Anticommutation bounds for Ising bonds with mixed axes on a 12-site fragment of the body-centred cubic lattice

With Pauli matrices X, Y, Z on 12 sites, H is the sum of
3XᵢXⱼ on i–j = 1–4, 2–4, 3–6, 4–5, 4–6, 4–7, 4–8, 5–9, 5–10, 6–9, 9–11, 9–12
2ZᵢZⱼ on i–j = 1–3, 2–3, 3–5, 6–10, 7–10, 8–10
Bound its lowest eigenvalue E₀.

Bounds, including those on the stars' eigenvalues, are rounded outwards (lower ones down, upper ones up). Percentages come from the printed bounds.

The 18 terms alone give E₀ ≥ −12×3 − 6×2 = −48. If strings P anticommute in pairs, (Σ cP)² = Σ c². Split H into such groups, and add up their minima:
  3X₁X₄ + 2Z₁Z₃ ≥ −√13
  3X₂X₄ + 2Z₂Z₃ ≥ −√13
  3X₄X₅ + 2Z₃Z₅ ≥ −√13
  3X₄X₆ + 2Z₆Z₁₀ ≥ −√13
  3X₄X₇ + 2Z₇Z₁₀ ≥ −√13
  3X₄X₈ + 2Z₈Z₁₀ ≥ −√13
  the 6 terms left, one by one, ≥ −18
So E₀ ≥ −6×√13 − 6×3 ≥ −39.634.

Halving some terms between two groups does better:
  3X₁X₄ + 2Z₁Z₃ ≥ −√13
  3X₂X₄ + Z₂Z₃ ≥ −√10
  3X₃X₆ + Z₂Z₃ ≥ −√10
  3X₄X₅ + Z₃Z₅ ≥ −√10
  3X₄X₆ + Z₆Z₁₀ ≥ −√10
  3X₄X₇ + Z₇Z₁₀ ≥ −√10
  3X₄X₈ + 2Z₈Z₁₀ ≥ −√13
  3X₅X₉ + Z₃Z₅ ≥ −√10
  3X₅X₁₀ + Z₇Z₁₀ ≥ −√10
  3X₆X₉ + Z₆Z₁₀ ≥ −√10
  3X₉X₁₁ ≥ −3
  3X₉X₁₂ ≥ −3
So E₀ ≥ −2×√13 − 8×√10 − 2×3 ≥ −38.510.

Or split H into stars, each with half of each of one site's bonds. Their lowest eigenvalues are at least −1.803 for {1,2,7,8}, −3.355 for {3,10}, −9 for {4}, −4.61 for {5,6}, −6 for {9} and −1.5 for {11,12}, so E₀ ≥ −41.142.

From above, take a stabilizer state with X₁X₄ = X₂X₄ = X₃X₆ = X₄X₅ = X₄X₆ = X₄X₇ = X₄X₈ = X₅X₉ = X₅X₁₀ = X₉X₁₁ = X₉X₁₂ = −1. Then X₆X₉ = X₄X₅·X₄X₆·X₅X₉ = −1. The other 6 terms average 0, as each anticommutes with one of these (Z₁Z₃ with X₁X₄, Z₂Z₃ with X₂X₄, Z₃Z₅ with X₃X₆, Z₆Z₁₀ with X₃X₆, Z₇Z₁₀ with X₄X₇, Z₈Z₁₀ with X₄X₈). So E₀ ≤ −12×3 = −36.

A Lanczos vector on 4096 states certifies E₀ ≤ −37.69020. Relative to that upper bound, the groups are 2.2% off, the stars 9.2% and the stabilizer state 4.5%. A moment bound minimizes ⟨H⟩ requiring only ⟨O†O⟩ ≥ 0, for O in the span of 1 and:
  the 36 single Paulis (31 moments after symmetry): no gain over −48
  the 18 terms, knowing only which anticommute (Lovász): E₀ ≥ −38.347, 1.7% off
  the terms, with their true products (46 moments): E₀ ≥ −38.347, 1.7% off
  + all strings on a site or bond (123 moments, 0.1 s): E₀ ≥ −37.729, 0.10% off
  + products of touching terms (304 moments, 0.3 s): E₀ ≥ −37.6908, 0.0016% off
  + products of any two terms (615 moments, 2 s): E₀ ≥ −37.6903, <0.001% off

Uncertified means of each type of term:
term | Lovász | last relaxation | a ground state
XX | −0.940 | −0.952 | −0.952
ZZ | −0.376 | −0.285 | −0.285